A sum of squares for a Kitaev–Γ model on an infinite chain with third-neighbour bonds

Each site has a spin ½ with Pauli matrices X, Y, Z, and a string is a product of these. H is the sum of h over all shifts of the site numbers. Enclose the ground-state energy per site, e₀, for
  (a) h = 3X₁X₂ + Z₁Z₄ + 2Y₁Z₂ + 2Z₁Y₂ + 2X₁Y₄ + 2Y₁X₄
  (b) h = Z₁Z₂ + 4X₁X₄ + 2X₁Y₂ + 2Y₁X₂ + 2Y₁Z₄ + 2Z₁Y₄

Bounds are rounded outwards (lower ones down, upper ones up). Unless stated otherwise, percentages come from the rounded numbers as printed.

(a) Giving each term its own lowest eigenvalue, e₀ ≥ −12. The aim is to write the energy as a constant plus squares A†A, whose means cannot be negative. H is unchanged by shifts. Average the ground state over them, and write ≃ between operators that then have equal means. In A†A, two strings with real coefficients leave a cross term only if they commute, and a relative factor i reverses that. Take
  A₁ = 4 + 2X₁Y₄ + 3X₃X₄ + 2Y₃Z₄ + Z₃Y₄
    A₁² = 34 + 16X₁Y₄ + 28X₃X₄ + 22Y₃Z₄ + 20Z₃Y₄ + 4X₁Z₃ ≃ 34 + 16X₁Y₄ + 28X₁X₂ + 22Y₁Z₂ + 20Z₁Y₂ + 4X₁Z₃
  A₂ = 3X₂ − 4Y₁ + 2Z₂ + Y₂ − 10X₄ − 10iX₁Z₄ + iZ₃Z₄ + 5iZ₁Y₄
    A₂†A₂ = 256 − 24Y₁X₂ − 60X₂X₄ − 16Y₁Z₂ − 8Y₁Y₂ + 180Y₁X₄ + 180Z₁Z₄ + 240X₁Y₄ − 40Z₂X₄ − 20Y₂X₄ − 20Z₃Y₄ − 20X₁Z₃ ≃ 256 − 24Y₁X₂ − 60X₁X₃ − 16Y₁Z₂ − 8Y₁Y₂ + 180Y₁X₄ + 180Z₁Z₄ + 240X₁Y₄ − 40Z₁X₃ − 20Y₁X₃ − 20Z₁Y₂ − 20X₁Z₃
  A₃ = 9Z₂ − X₄ + 5Y₃ + 3iX₁Y₂ + iY₁Y₂ + 5iY₂X₃ − 4iX₂Z₃ − 5iX₂X₅
    A₃†A₃ = 183 − 18Z₂X₄ + 130Z₂Y₃ + 54X₁X₂ + 18Y₁X₂ + 130X₂X₃ + 122Y₂Z₃ + 90Y₂X₅ − 10Y₃X₄ + 30X₁X₃ + 10Y₁X₃ + 40Z₃X₅ ≃ 183 + 22Z₁X₃ + 130Z₁Y₂ + 184X₁X₂ + 8Y₁X₂ + 122Y₁Z₂ + 90Y₁X₄ + 30X₁X₃ + 10Y₁X₃
Let W = 6A₁² + A₂†A₂ + 2A₃†A₃, and compare it with the energy term by term:
operator | coefficient in W | in 180h
X₁X₂ | 6·28 + 2·184 = 536 | 540
Z₁Z₄ | 180 | 180
Y₁Z₂ | 6·22 − 16 + 2·122 = 360 | 360
Z₁Y₂ | 6·20 − 20 + 2·130 = 360 | 360
X₁Y₄ | 6·16 + 240 = 336 | 360
Y₁X₄ | 180 + 2·90 = 360 | 360
X₁Z₃ | 6·4 − 20 = 4 | 0
Y₁X₂ | −24 + 2·8 = −8 | 0
X₁X₃ | −60 + 2·30 = 0 | 0
Y₁Y₂ | −8 | 0
Z₁X₃ | −40 + 2·22 = 4 | 0
Y₁X₃ | −20 + 2·10 = 0 | 0
1 | 6·34 + 256 + 2·183 = 826 | 0
So 180h ≃ W − 826 + 4X₁X₂ + 24X₁Y₄ − 4X₁Z₃ + 8Y₁X₂ + 8Y₁Y₂ − 4Z₁X₃. As ⟨W⟩ ≥ 0 and no string's mean exceeds 1 in size, e₀ ≥ (−826 − 4 − 24 − 4 − 8 − 8 − 4)/180 = −439/90 ≥ −4.8778.

For an upper bound, take these blocks side by side (unnormalized, with Z = 1 on ↑), repeated every two sites:
  5|↑⟩ + (3 + 2i)|↓⟩ on site 1, with ⟨X₁⟩ = 15/19, ⟨Y₁⟩ = 10/19, ⟨Z₁⟩ = 6/19
  (3 − 2i)|↑⟩ − 5|↓⟩ on site 2, with ⟨X₂⟩ = −15/19, ⟨Y₂⟩ = −10/19, ⟨Z₂⟩ = −6/19
A term's mean is the product of its parts' means in the blocks. The terms of h and of its shift by 1 give e₀ ≤ [3·(15/19)·(−15/19) + (6/19)·(−6/19) + 2·(10/19)·(−6/19) + 2·(6/19)·(−10/19) + 2·(15/19)·(−10/19) + 2·(10/19)·(−15/19) + 3·(−15/19)·(15/19) + (−6/19)·(6/19) + 2·(−10/19)·(6/19) + 2·(−6/19)·(10/19) + 2·(−15/19)·(10/19) + 2·(−10/19)·(15/19)]/2 = −1551/361 ≤ −4.2963.

Hence −4.8778 ≤ e₀ ≤ −4.2963, a gap of 14% of the trial energy's depth below the spectrum's mean (at 0). A ring of 12 sites gives −4.335 (uncertified). Of the unrounded lower bound's slack in that ring, in shares rounded to add up, the squares in turn hold 22%, 21%, 25%, and the leftover terms 32%.

(b) Term by term, e₀ ≥ −13. Average as before. Take
  A₁ = 6X₁ + 6X₄ − Y₂ + 3iZ₁Z₄ + 2iX₃Z₄ − 3iY₁Y₄
    A₁†A₁ = 95 + 90X₁X₄ − 12X₁Y₂ + 72Y₁Z₄ + 72Z₁Y₄ − 12Y₂X₄ + 24X₃Y₄ + 12Z₁X₃ ≃ 95 + 90X₁X₄ + 12X₁Y₂ + 72Y₁Z₄ + 72Z₁Y₄ − 12Y₁X₃ + 12Z₁X₃
  A₂ = 9Z₂ − X₄ + 2Z₃ − 2iX₁X₂ − 6iX₂X₃ + 2iY₂Y₃ + 5iY₂X₅
    A₂†A₂ = 155 − 18Z₂X₄ + 60Z₂Z₃ + 36X₁Y₂ + 116Y₂X₃ + 60X₂Y₃ + 90X₂X₅ − 4Z₃X₄ + 24X₁X₃ + 20Y₃X₅ ≃ 155 − 18Z₁X₃ + 60Z₁Z₂ + 96X₁Y₂ + 116Y₁X₂ + 90X₁X₄ − 4Z₁X₂ + 24X₁X₃ + 20Y₁X₃
Let W = 5A₁†A₁ + 3A₂†A₂:
operator | in W | in 180h
Z₁Z₂ | 3·60 = 180 | 180
X₁X₄ | 5·90 + 3·90 = 720 | 720
X₁Y₂ | 5·12 + 3·96 = 348 | 360
Y₁X₂ | 3·116 = 348 | 360
Y₁Z₄ | 5·72 = 360 | 360
Z₁Y₄ | 5·72 = 360 | 360
Y₁X₃ | 5·(−12) + 3·20 = 0 | 0
Z₁X₃ | 5·12 + 3·(−18) = 6 | 0
Z₁X₂ | 3·(−4) = −12 | 0
X₁X₃ | 3·24 = 72 | 0
1 | 5·95 + 3·155 = 940 | 0
So 180h ≃ W − 940 + 12X₁Y₂ + 12Y₁X₂ − 6Z₁X₃ + 12Z₁X₂ − 72X₁X₃. Thus e₀ ≥ (−940 − 12 − 12 − 6 − 12 − 72)/180 = −527/90 ≥ −5.8556.

For an upper bound, take the state, repeated every two sites:
  (2 − i)|↑↑⟩ − 3|↑↓⟩ + 2|↓↑⟩ + (−2 − i)|↓↓⟩ on sites 2 and 5, with ⟨X₂⟩ = 20/23, ⟨Y₂⟩ = 10/23, ⟨Z₂⟩ = 5/23, ⟨X₅⟩ = −20/23, ⟨Y₅⟩ = −10/23, ⟨Z₅⟩ = −5/23, ⟨X₂X₅⟩ = −18/23, ⟨Y₂Z₅⟩ = ⟨Z₂Y₅⟩ = −2/23
The terms of h and of its shift by 1 give e₀ ≤ [(−5/23)·(5/23) + 4·(−20/23)·(20/23) + 2·(−20/23)·(10/23) + 2·(−10/23)·(20/23) + 2·(−10/23)·(5/23) + 2·(−5/23)·(10/23) + (5/23)·(−5/23) + 4·(−18/23) + 2·(20/23)·(−10/23) + 2·(10/23)·(−20/23) + 2·(−2/23) + 2·(−2/23)]/2 = −5.

Hence −5.8556 ≤ e₀ ≤ −5, a gap of 17% of the trial energy's depth below the spectrum's mean (at 0). A ring of 12 sites gives −5.034. The squares hold 21%, 46%, and the leftover terms 33%.